Which orbitals give the best lower bound from a few operators: one C–C π bond and one C–H σ bond of silylacetylene

Silylacetylene (C₂H₄Si, SMILES C#C[SiH3], with its heavy atoms numbered from the left). Bond lengths in Å: C1–C2 1.20; C1–H4 1.05. We keep 4 electrons in 4 localized RHF/cc-pVDZ orbitals, and freeze the other 26. Filled in the mean field: 1 = σ(C1–H4), 2 = π(C1–C2). Empty: 3 = π*(C1–C2), 4 = σ*(C1–H4).

Let a_p and b_p remove an up and a down electron from orbital p, and E_pq = a_p†a_q + b_p†b_q. Then H = Σ h_pq E_pq + ½ Σ (pq|rs) (E_pq E_rs − δ_qr E_ps) is defined by these rounded integrals, with h_pq = h_qp and (pq|rs) = (qp|rs) = (rs|pq). Any others are set to zero. That can drop small repulsion integrals, apart from their mean field, which we add to h. With that and the rounding, this H is only a model of the active space. Energies are in millihartree.
h11 = −2190, h22 = −1598, h33 = −1299, h44 = −1210, h14 = −164, h23 = −220
(11|11) = 714, (11|22) = 370, (11|33) = 414, (11|44) = 666, (22|22) = 469, (22|33) = 481, (22|44) = 359, (33|33) = 522, (33|44) = 400, (44|44) = 681
(12|12) = 19, (13|13) = 35, (14|14) = 156, (23|23) = 134, (24|24) = 12, (34|34) = 23
(11|14) = 21, (11|23) = 124, (22|14) = 78, (22|23) = −4, (33|14) = 93, (33|23) = −2, (44|14) = −12, (44|23) = 118
(12|13) = 24, (12|24) = 13, (12|34) = 18, (13|24) = 17, (13|34) = 25, (14|23) = 35, (24|34) = 16

E₀ is the lowest energy of this finite-basis H for 4 electrons with total spin 0. ⟨H⟩ is linear in the moments γ_pq = ⟨E_pq⟩ and Γ(pq|rs) = ⟨E_pq E_rs⟩ − δ_qr γ_ps, the spin-free one- and two-electron reduced density matrices (RDMs). As H is real, we can take the state to be real, with γ_pq = γ_qp and Γ(pq|rs) = Γ(rs|pq) = Γ(qp|sr). Minimizing ⟨H⟩ over all values of the moments that meet a chosen set of necessary conditions is a semidefinite program, and gives a lower bound (the variational 2-RDM method, or bootstrap).

Our operators are the excitations E_pq, the triplet excitations M_pq = √6 b_p†a_q, the singlet pairs S_pq = b_q a_p + b_p a_q, the triplet pairs T_pq = √6 a_q a_p, the hole pairs S† and T†, and c_p = √2 a_p and c†. The square roots only clear fractions. Averaging a state over all directions of its spin leaves γ and Γ unchanged, so we always do so, for trial states too. Then γ and Γ determine the averages of our operators' products. Normal ordering gives
⟨E_pq†E_rs⟩ = δ_pr γ_qs + Γ(qp|rs)

The N-representability conditions that we impose are:
- Sum rules, two for the number of electrons and one for the total spin: Σ γ_pp = 4, Σ_r Γ(pq|rr) = 3γ_pq and Σ_r Γ(pr|rq) = 0.
- Box bounds: 0 ≤ γ_pp ≤ 2, 0 ≤ Γ(pp|qq) ≤ 4, and any other γ is within ±1 and Γ within ±2.
- ⟨A†A⟩ ≥ 0 for each single operator A above.
- The square O†O has ⟨O†O⟩ ≥ 0 for every real combination O of the operators in a chosen basis, so that their moment matrix ⟨A†B⟩ is positive semidefinite. It has a block for each type of operator, and the constant 1 counts as type E. Complete blocks give the P (S, T), Q (S†, T†) and G (E, M) conditions.

This H is small enough to diagonalize, so we do that first. To make a trial state, we take the main kets of the exact lowest state, and optimize and round their amplitudes. This trial state, which we don't normalize, gives an upper bound. In its kets, pq creates the singlet pair a_p†b_q† + a_q†b_p†, and pp creates a_p†b_p†.
ψ = 100|11 22⟩ − 16|11 33⟩ − 8|22 44⟩ + 2|12 34⟩ − 2|22 33⟩ + |33 44⟩
Its energy is U ≈ −4988.311, and its correlation energy, counted from its first ket, is 37. The orbitals hold 1.99, 1.95, 0.05 and 0.01 electrons. By the gap we mean U minus the lower bound, and by a gain or loss a rise or fall of the lower bound. We also solve with complete blocks beforehand, and use that bound and E₀ to judge our progress and decide when to stop.

We start with these operators in the basis:
Complete blocks: M, S, S†, T
The bound is then −5008.78.

A complete block is the same condition in any orbitals, but a few operators are not, and nor are the box bounds. We add up to 9 operators in these orbitals, and then start again in atom-centred orbitals that span the same space. To set that budget, we made a first run in each set of orbitals, not shown here. Each could go past 9 operators while its gap was still large, but had to stop once it had 21 or more. They added 8 and 10 respectively. We took the smallest number, but at least 9. At each step we look for single operators or small groups that would rule out the current minimizer, and shortlist them, mainly by cheap estimates that use ψ. We try each candidate by solving again, and keep the one that raises the bound most per operator. Those that we show or work through are picked afterwards: the winner, and a sample that favours large gains and violations. Choices are made before rounding, and ties or very near ties are broken arbitrarily. Gains, losses and computed bounds follow from the rounded gaps, so a very small gain or loss shows as zero. Moments, matrix entries, weights and other diagnostics are each rounded from unrounded values, so they can disagree in the last digits, or show as zero when small. Numbers are computed in floating point unless they are called proved. Proved bounds are rounded outwards, and the windows between them come from the printed numbers, as do percentages. By the minimizer we mean the optimal moments, taken near their analytic centre if they aren't unique.

The dual solution is a certificate: it writes ⟨H⟩ as the bound plus nonnegative terms, such as weighted squares. A term's slack is its value in ψ, so the slacks add up to the gap and show where the bound, or ψ, falls short. In a tight certificate, an operator's square can therefore have a large weight only if the operator nearly annihilates ψ. A certificate's split into squares isn't unique, so squares that we quote in different places can come from different splits. If a square averages to −v at the minimizer, forcing it up to zero should raise the bound by about kv²/2, where k is its stiffness. A new operator often gains more than that, since it allows other squares too. One extra solve gives the stiffness of every square: 1/k = gᵀ(∇²Φ)⁻¹g, where g is the gradient of that average with respect to the independent moments, and Φ = −μ Σ log det is the interior-point solver's barrier, summed over the blocks and scalar inequalities, at the central path's point with μ = gap/200.

Step 1. The gap is 20.47. We try 8 candidates, and show 4.
(a) The minimizer has Γ(14|23) = −0.53 (−0.04 in ψ; coefficient 70 in ⟨H⟩, counting every term with this moment), γ22 = 1.95, γ44 = 0.04, Γ(14|41) = 0.00 and Γ(23|32) = 0. For O = E14 + 0.3 E32,
⟨O†O⟩ = [γ44 + Γ(14|41)] + 0.09[γ22 + Γ(23|32)] + 0.6Γ(14|23) = 0.040 + 0.176 − 0.318 = −0.102, against 0.17 in ψ.
Adding E14 and E32 would give the enlarged matrix the lowest eigenvalue −0.10, whose eigenvector's square has stiffness 1600, which suggests a gain of 8.0. They gain 9.22.
(b) The minimizer has γ33 = 0.05, Γ(14|32) = 0.00 and Γ(23|23) = −0.32. For O = E14 + 0.6 E23 + 0.3 E32,
⟨O†O⟩ = [γ44 + Γ(14|41)] + 0.36[γ33 + Γ(23|32)] + 0.09[γ22 + Γ(23|32)] + 1.2Γ(14|32) + 0.6Γ(14|23) + 0.36Γ(23|23) = 0.04 + 0.02 + 0.18 + 0.00 − 0.32 − 0.12 = −0.20, against 0.083 in ψ.
Adding E14, E23 and E32 would give eigenvalue −0.15 and stiffness 1300, so we expect 15. They gain 12.23.
(c) The minimizer has γ11 = 1.96 and Γ(14|14) = −0.27. For O = E14 + 0.3 E32 + 0.1 E41,
⟨O†O⟩ = [γ44 + Γ(14|41)] + 0.09[γ22 + Γ(23|32)] + 0.01[γ11 + Γ(14|41)] + 0.6Γ(14|23) + 0.2Γ(14|14) + 0.06Γ(14|32) = 0.040 + 0.176 + 0.020 − 0.318 − 0.054 + 0.000 = −0.136, against 0.15 in ψ.
Adding E14, E32 and E41 would give eigenvalue −0.13 and stiffness 1100, so we expect 9.3. They gain 15.71.
Gains from other candidates: E23 and E41 → 2.98.
We keep E14, E32 and E41. To see why E14 and E41 go together, note that E14|22 44⟩ = E41|11 22⟩. These kets have amplitudes −8 and 100 in ψ, so they cancel in E14 + 0.08 E41. Its square averages to 0.00079 in ψ, against 0.013 for E14 alone. The new certificate has E41 in the square of E14 + 0.09 E41 + 0.05 E32, with weight 459, and its cross terms with E41 supply 84 of the coefficient 156 of Γ(14|14) in ⟨H⟩.

Step 2. The gap is 4.76. We try 6 candidates.
Terms with most slack, taking at most one from each block: the square of S13† + 0.39 S24† + 0.33 S12† + … with weight 99 has 1.4; the square of E14 + 0.09 E41 + 0.05 E32 with weight 459 has 0.9; the square of S34 + 0.26 S13 + 0.23 S24 + 0.07 S12 with weight 116 has 0.5.
As a check, we then solve for each operator not yet in block E, with these gains: the constant → 0.11; E11 → 0.11; E12 → 0.00; E13 → 0.00; E21 → 0.00; E22 → 0.08; E23 → 0.40; E24 → 0.00; E31 → 0.00; E33 → 0.13; E34 → 0.00; E42 → 0.00; E43 → 0.00; E44 → 0.02.
The best of these is also the best of our candidates. We keep E23, which moves an electron from π*(C1–C2) to π(C1–C2). Note that E23|11 33⟩ = E32|11 22⟩. These kets have amplitudes −16 and 100 in ψ, so they cancel in E23 + 0.16 E32. Its square averages to 0.00081 in ψ, against 0.050 for E23 alone. The new certificate has E23 in the square of E14 + 0.55 E23 + 0.13 E32 + 0.11 E41, with weight 84.

Step 3. The gap is 4.36. We try 10 candidates, and show 4.
Slack in each block or other part of the certificate, leaving out any that rounds to zero: single operators 0.61, E 0.31, M 0.38, S 0.42, S† 0.82, T 1.82.
(a) The minimizer has Γ(12|34) = −0.039 (−0.019 in ψ; coefficient 36 in ⟨H⟩), γ22 = 1.943, γ33 = 0.057, Γ(12|21) = −1.934 and Γ(34|43) = −0.009. For O = E12 + 0.6 E43,
⟨O†O⟩ = [γ22 + Γ(12|21)] + 0.36[γ33 + Γ(34|43)] + 1.2Γ(12|34) = 0.009 + 0.017 − 0.047 = −0.021, against 0.013 in ψ.
Adding E12 and E43 would give eigenvalue −0.015 and stiffness 27000, so we expect 3.0. They gain 1.48, though neither helps alone.
(b) The minimizer has γ11 = 1.98, Γ(12|12) = 0.014 and Γ(12|43) = 0. For O = E12 + 0.6 E43 − 0.2 E21,
⟨O†O⟩ = [γ22 + Γ(12|21)] + 0.36[γ33 + Γ(34|43)] + 0.04[γ11 + Γ(12|21)] + 1.2Γ(12|34) − 0.4Γ(12|12) − 0.24Γ(12|43) = 0.009 + 0.017 + 0.002 − 0.047 − 0.006 + 0.000 = −0.025, against 0.013 in ψ.
Adding E12, E21 and E43 would give eigenvalue −0.017 and stiffness 22000, so we expect 3.2. They gain 1.65, though none of them helps alone.
(c) The minimizer has γ11 = 1.981 and γ44 = 0.019. For O = E34 + 0.6 E21,
⟨O†O⟩ = [γ44 + Γ(34|43)] + 0.36[γ11 + Γ(12|21)] + 1.2Γ(12|34) = 0.010 + 0.017 − 0.047 = −0.020, against 0.012 in ψ.
Adding E21 and E34 would give eigenvalue −0.015 and stiffness 27000, so we expect 3.0. They gain 1.47, though neither helps alone.
Gains from other candidates: E12, E21 and E34 → 1.63.
We keep E12 and E43. Since E43 takes an electron from the nearly empty π*(C1–C2), it nearly annihilates ψ, and its square averages to only 0.053 there. The new certificate has E43 in the square of E12 + 0.5 E43, with weight 110.

Step 4. The gap is 2.881. We try 12 candidates, and show 6.
(a) The minimizer has Γ(12|34) = −0.026 (−0.019 in ψ; coefficient 36 in ⟨H⟩) and Γ(34|43) = −0.005 (0.001 in ψ; coefficient 23 in ⟨H⟩). For A = E12, B = E34, C = E21 and D = E43,
⟨A†A⟩ = γ22 + Γ(12|21) = 0.013
⟨A†B⟩ = Γ(12|43) = −0.0002, ⟨B†B⟩ = γ44 + Γ(34|43) = 0.013
⟨A†C⟩ = Γ(12|12) = 0.010, ⟨B†C⟩ = Γ(12|34) = −0.026, ⟨C†C⟩ = γ11 + Γ(12|21) = 0.051
⟨A†D⟩ = Γ(12|34) = −0.026, ⟨B†D⟩ = Γ(34|34) = 0.008, ⟨C†D⟩ = Γ(12|43) = 0.000, ⟨D†D⟩ = γ33 + Γ(34|43) = 0.052
So O = A − B − 0.6C + 0.6D has ⟨O†O⟩ = −0.021, against 0.018 in ψ.
Adding E21 and E34 would give eigenvalue −0.0076 and stiffness 20000, so we expect 0.58. They gain 0.529, and separately they gain 0.174 and 0.091.
(b) The minimizer has Γ(12|34) = −0.026 (−0.019 in ψ; coefficient 36 in ⟨H⟩) and Γ(13|34) = 0.006 (0.000 in ψ; coefficient 50 in ⟨H⟩). For A = E12, B = E13 and C = E43,
⟨A†A⟩ = γ22 + Γ(12|21) = 0.0127
⟨A†B⟩ = γ23 + Γ(12|31) = 0.0006, ⟨B†B⟩ = γ33 + Γ(13|31) = 0.005
⟨A†C⟩ = Γ(12|34) = −0.0256, ⟨B†C⟩ = Γ(13|34) = 0.0065, ⟨C†C⟩ = γ33 + Γ(34|43) = 0.052
So O = A − 0.6B + 0.6C has ⟨O†O⟩ = −0.0029, against 0.014 in ψ.
Adding E13 would give eigenvalue −0.0019 and stiffness 16000, so we expect 0.029. It gains 0.051.
Gains from other candidates: the constant → 0.022; E11 → 0.023; E21 → 0.174; E34 → 0.091.
We keep E21 and E34. Since E21 puts an electron into the nearly full π(C1–C2), it nearly annihilates ψ, and its square averages to only 0.053 there. The new certificate has E21 in the square of E12 − 0.88 E34 − 0.5 E21 + 0.48 E43, with weight 54.

With 8 operators added, the bound is −4990.663 and the gap is 2.352. We stop here, because little is left to gain in this way.

The sum-of-squares certificate for the conditions that we chose, rounded to rational numbers and verified in exact arithmetic, proves E₀ ≥ −4990.663. These are some of its main squares:
weight | operator | slack
293 | E14 + 0.17 E23 + 0.09 E41 + 0.06 E32 | 0.25
108 | S33 − 0.53 S23 + 0.17 S22 + 0.15 S44 + … | 0.10
91 | S23† − 0.7 S22† + 0.31 S14† − 0.12 S33† + … | 0.05
Note that S33|11 33⟩ = S22|11 22⟩. These kets have amplitudes −16 and 100 in ψ, so they cancel in S33 + 0.16 S22. Its square averages to 0.0016 in ψ, against 0.10 for S33 alone.

With the trial state, we have proved −4990.663 ≤ E₀ ≤ −4988.310, a window of 2.353, or 6.4% of ψ's correlation energy. Our earlier diagonalization gave E₀ ≈ −4988.498, so the lower bound is off by 2.165 and the upper by 0.188.

Now take atom-centred orbitals. In terms of the first set of orbitals χ, they are:
1 = sp(C1→H4) ≈ 0.77χ1 + 0.64χ4
2 = s(H4) ≈ 0.64χ1 − 0.77χ4
3 = p(C1) ≈ 0.70χ2 + 0.71χ3
4 = p(C2) ≈ 0.71χ2 − 0.70χ3
The integrals are rounded afresh, so E₀ may change a little:
h11 = −1950, h22 = −1449, h33 = −1666, h44 = −1231, h12 = −451, h34 = −151
(11|11) = 850, (11|22) = 525, (11|33) = 628, (11|44) = 315, (22|22) = 826, (22|33) = 386, (22|44) = 214, (33|33) = 618, (33|44) = 355, (44|44) = 628
(12|12) = 15, (13|13) = 79, (14|14) = 3, (23|23) = 5, (34|34) = 7
(11|12) = −3, (11|34) = −27, (22|12) = 17, (22|34) = −13, (33|12) = −13, (33|34) = −13, (44|12) = −6, (44|34) = −14
(13|14) = −12, (13|23) = 2

As before, we first diagonalize H, solve with complete blocks, and make a trial state:
ψ = 50|11 34⟩ + 50|12 34⟩ + 39|11 44⟩ + 35|12 33⟩ + 35|12 44⟩ + 34|11 33⟩ + 33|22 34⟩ + 25|22 33⟩ + 22|22 44⟩ + 3|13 24⟩
Its energy is U ≈ −4985.636, and its correlation energy, counted from the determinant of its most occupied natural orbitals, is 37. The orbitals hold 1.17, 0.83, 0.99 and 1.01 electrons.

With the same starting basis, the bound is −5006.70.

Step 1. The gap is 21.06. We try 4 candidates, and show 3.
Terms with most slack: the square of M14 + 0.83 M41 − 0.72 M42 + 0.66 M24 + … with weight 50 has 8; the square of T24 − 0.93 T13 + 0.85 T23 − 0.63 T14 with weight 10 has 1.7.
(a) The minimizer has Γ(11|44) = 1.44 (1.20 in ψ). For A = E11, B = E12 and C = E44,
⟨A†A⟩ = γ11 + Γ(11|11) = 1.72
⟨A†B⟩ = γ12 + Γ(11|12) = 1.53, ⟨B†B⟩ = γ22 + Γ(12|21) = 1.45
⟨A†C⟩ = Γ(11|44) = 1.44, ⟨B†C⟩ = Γ(12|44) = 0.91, ⟨C†C⟩ = γ44 + Γ(44|44) = 1.35
So O = A − 0.6B − 0.6C has ⟨O†O⟩ = −0.18, against 0.16 in ψ.
Adding E11, E12 and E44 would give eigenvalue −0.11 and stiffness 1600, so we expect 10. They gain 11.41.
(b) The minimizer has Γ(11|44) = 1.44 (1.20 in ψ). For A = E44, B = E11 and C = E43,
⟨A†A⟩ = γ44 + Γ(44|44) = 1.35
⟨A†B⟩ = Γ(11|44) = 1.44, ⟨B†B⟩ = γ11 + Γ(11|11) = 1.72
⟨A†C⟩ = γ34 + Γ(34|44) = 1.43, ⟨B†C⟩ = Γ(11|34) = 1.12, ⟨C†C⟩ = γ33 + Γ(34|43) = 1.65
So O = A − 0.5B − 0.5C has ⟨O†O⟩ = −0.12, against 0.14 in ψ.
Adding E11, E43 and E44 would give eigenvalue −0.073 and stiffness 2000, so we expect 5.3. They gain 5.49.
Gains from other candidates: E12, E22 and E33 → 0.78.
We keep E11, E12 and E44. The operator E11 − 1.2 E12 takes an electron from the antibonding combination of sp(C1→H4) and s(H4), φ1 − 1.2φ2 (where φ_p is orbital p), which holds only 0.016 electrons. So its square averages to only 0.054 in ψ, against 1.8 for E11 alone. The new certificate has E11 in the square of E11 − 0.89 E12 − 0.3 E44, with weight 128, and its cross terms with E11 supply −227 of the coefficient −902 of γ12 in ⟨H⟩.

Step 2. The gap is 9.65. We try 11 candidates, and show 6.
Terms with most slack: the square of E11 − 0.89 E12 − 0.3 E44 with weight 128 has 4.8; the square of S13† + 0.57 S23† − 0.18 S24† − 0.03 S14† with weight 79 has 1.0.
The off-diagonal moments that lower the minimizer's energy most, relative to ψ, are Γ(13|13) = −0.019 (0.000 in ψ; coefficient 79 in ⟨H⟩) and Γ(11|34) = 1.123 (1.114 in ψ; coefficient −54 in ⟨H⟩).
add | lowest eigenvector of the enlarged matrix | eigenvalue −v | eigenvector's square in ψ | k | kv²/2 | gain
E21 | 0.7 E11 − 0.6 E12 − 0.3 E44 + 0.03 E21 | −0.0010 | 0.022 | 620000 | 0.31 | 0.21
E21, E22 | 0.6 E11 − 0.5 E12 − 0.4 E22 + 0.4 E21 + … | −0.022 | 0.013 | 25000 | 6.1 | 4.95
E21, E22, E34 | 0.7 E11 − 0.4 E44 + 0.4 E21 − 0.3 E12 + … | −0.032 | 0.013 | 4400 | 2.3 | 5.01
E21, E34 | 0.7 E11 − 0.5 E44 − 0.3 E34 − 0.3 E12 + … | −0.025 | 0.014 | 4900 | 1.5 | 2.81
E34 | 0.8 E11 − 0.6 E12 − 0.2 E44 − 0.06 E34 | −0.0025 | 0.018 | 110000 | 0.34 | 0.49
E43 | 0.7 E11 − 0.5 E12 − 0.5 E44 + 0.2 E43 | −0.010 | 0.019 | 20000 | 1.0 | 1.48
We keep E21 and E22. The operator E21 − 1.2 E22 takes an electron from the antibonding combination of sp(C1→H4) and s(H4), φ1 − 1.2φ2, which holds only 0.016 electrons. So its square averages to only 0.059 in ψ, against 1.7 for E21 alone. The new certificate has E21 in the square of E11 − 0.94 E12 − 0.84 E22 + 0.62 E21 + …, with weight 138, and its cross terms with E21 supply −144 of the coefficient −902 of γ12 in ⟨H⟩.

Step 3. The gap is 4.70. We try 9 candidates, and show 5.
Terms with most slack: the square of S13† − 0.65 S24† + 0.4 S23† − 0.3 S14† with weight 43 has 1.0; the square of S34 − 0.83 S44 − 0.57 S33 − 0.1 S11 + … with weight 98 has 0.7.
(a) The minimizer has Γ(13|31) = −0.633 (−0.606 in ψ; coefficient 79 in ⟨H⟩), Γ(24|42) = −0.470 (−0.441 in ψ; coefficient 0 in ⟨H⟩), γ11 = 1.172, γ12 = 0.966, γ22 = 0.828, Γ(13|32) = −0.468, Γ(13|42) = −0.449, Γ(23|32) = −0.36 and Γ(23|42) = −0.385. For O = E31 + 0.8 E42 − 0.4 E32,
⟨O†O⟩ = [γ11 + Γ(13|31)] + 0.64[γ22 + Γ(24|42)] + 0.16[γ22 + Γ(23|32)] + 1.6Γ(13|42) − 0.8[γ12 + Γ(13|32)] − 0.64Γ(23|42) = 0.539 + 0.229 + 0.075 − 0.718 − 0.398 + 0.246 = −0.027, against 0.017 in ψ.
Adding E31, E32 and E42 would give eigenvalue −0.014 and stiffness 21000, so we expect 2.1. They gain 0.60, though none of them helps alone.
(b) The minimizer has γ33 = 0.990, γ34 = 0.944, γ44 = 1.010, Γ(13|41) = −0.559, Γ(14|41) = −0.54 and Γ(14|42) = −0.498. For O = E24 + 0.8 E13 + 0.4 E14,
⟨O†O⟩ = [γ44 + Γ(24|42)] + 0.64[γ33 + Γ(13|31)] + 0.16[γ44 + Γ(14|41)] + 1.6Γ(13|42) + 0.8Γ(14|42) + 0.64[γ34 + Γ(13|41)] = 0.540 + 0.228 + 0.075 − 0.718 − 0.398 + 0.246 = −0.027, against 0.017 in ψ.
Adding E13, E14 and E24 would give eigenvalue −0.014 and stiffness 20000, so we expect 2.0. They gain 0.60, though none of them helps alone.
(c) For O = E42 + 0.8 E31,
⟨O†O⟩ = [γ22 + Γ(24|42)] + 0.64[γ11 + Γ(13|31)] + 1.6Γ(13|42) = 0.3580 + 0.3450 − 0.7184 = −0.0154, against 0.025 in ψ.
Adding E31 and E42 would give eigenvalue −0.0089 and stiffness 8700, so we expect 0.34. They gain 0.22, though neither helps alone.
Gains from other candidates: E33 → 0.18; E34 → 0.06.
We keep E31, E32 and E42. The operator E31 − 1.2 E32 takes an electron from the antibonding combination of sp(C1→H4) and s(H4), φ1 − 1.2φ2, which holds only 0.016 electrons. So its square averages to only 0.023 in ψ, against 0.57 for E31 alone. The new certificate has E31 in the square of E31 + 0.67 E42 − 0.51 E32, with weight 30.

Step 4. The gap is 4.10. We try 9 candidates, and show 5.
Slack by part: single operators 0.40, E 0.72, M 0.19, S 1.13, S† 1.46, T 0.20.
(a) The minimizer has Γ(11|11) = 0.6036 (0.6069 in ψ). For A = E11, B = E22 and C = 1,
⟨A†A⟩ = γ11 + Γ(11|11) = 1.7754
⟨A†B⟩ = Γ(11|22) = 0.5679, ⟨B†B⟩ = γ22 + Γ(22|22) = 1.0869
⟨A†C⟩ = γ11 = 1.17180, ⟨B†C⟩ = γ22 = 0.82820, ⟨C†C⟩ = 1
So O = A + B − 2C has ⟨O†O⟩ = −0.0019, against 0 in ψ.
Adding the constant would give eigenvalue −0.00040 and stiffness 2000000, so we expect 0.16. It gains 0.19.
(b) The minimizer has Γ(22|33) = 0.853 (0.838 in ψ) and Γ(11|44) = 1.215 (1.202 in ψ). For A = E11, B = E22, C = E33 and D = E44,
⟨A†A⟩ = γ11 + Γ(11|11) = 1.7754
⟨A†B⟩ = Γ(11|22) = 0.5679, ⟨B†B⟩ = γ22 + Γ(22|22) = 1.0869
⟨A†C⟩ = Γ(11|33) = 1.1287, ⟨B†C⟩ = Γ(22|33) = 0.8525, ⟨C†C⟩ = γ33 + Γ(33|33) = 1.3192
⟨A†D⟩ = Γ(11|44) = 1.2152, ⟨B†D⟩ = Γ(22|44) = 0.8055, ⟨C†D⟩ = Γ(33|44) = 0.6603, ⟨D†D⟩ = γ44 + Γ(44|44) = 1.3583
So O = A + B − C − D has ⟨O†O⟩ = −0.0076, against 0 in ψ.
Adding E33 would give eigenvalue −0.0021 and stiffness 65000, so we expect 0.14. It gains 0.19.
Gains from other candidates: E34 → 0.18; E41 → 0.01; E43 → 0.17.
We keep the constant.

With 9 operators added, the bound is −4989.55 and the gap is 3.91.

The sum-of-squares certificate for the conditions that we chose, rounded to rational numbers and verified in exact arithmetic, proves E₀ ≥ −4989.55. These are some of its main squares:
weight | operator | slack
517 | E22 + 0.42 E12 − 0.28 E21 − 1.24 + … | 0.14
110 | S12† + 0.75 S11† + 0.48 S22† + 0.07 S33† + … | 0.51
103 | M33 − 0.7 M34 + 0.42 M44 − 0.25 M12 + … | 0.60

With the trial state, we have proved −4989.55 ≤ E₀ ≤ −4985.63, a window of 3.92, or 11% of ψ's correlation energy. Our earlier diagonalization gave E₀ ≈ −4986.18, so the lower bound is off by 3.37 and the upper by 0.55.

Each set of orbitals has its own trial state, and complete blocks would leave them gaps of 1.942 and 2.265. So to compare them, we give how far each gap is above that:
operators added, at most | localized orbitals | atom-centred orbitals
0 | 18.53 | 18.79
2 | 18.53 | 18.79
4 | 2.42 | 7.38
5 | 2.42 | 2.43
7 | 0.939 | 2.43
9 | 0.410 | 1.64
The search in localized orbitals stopped at 8 operators, so its column can't improve beyond that.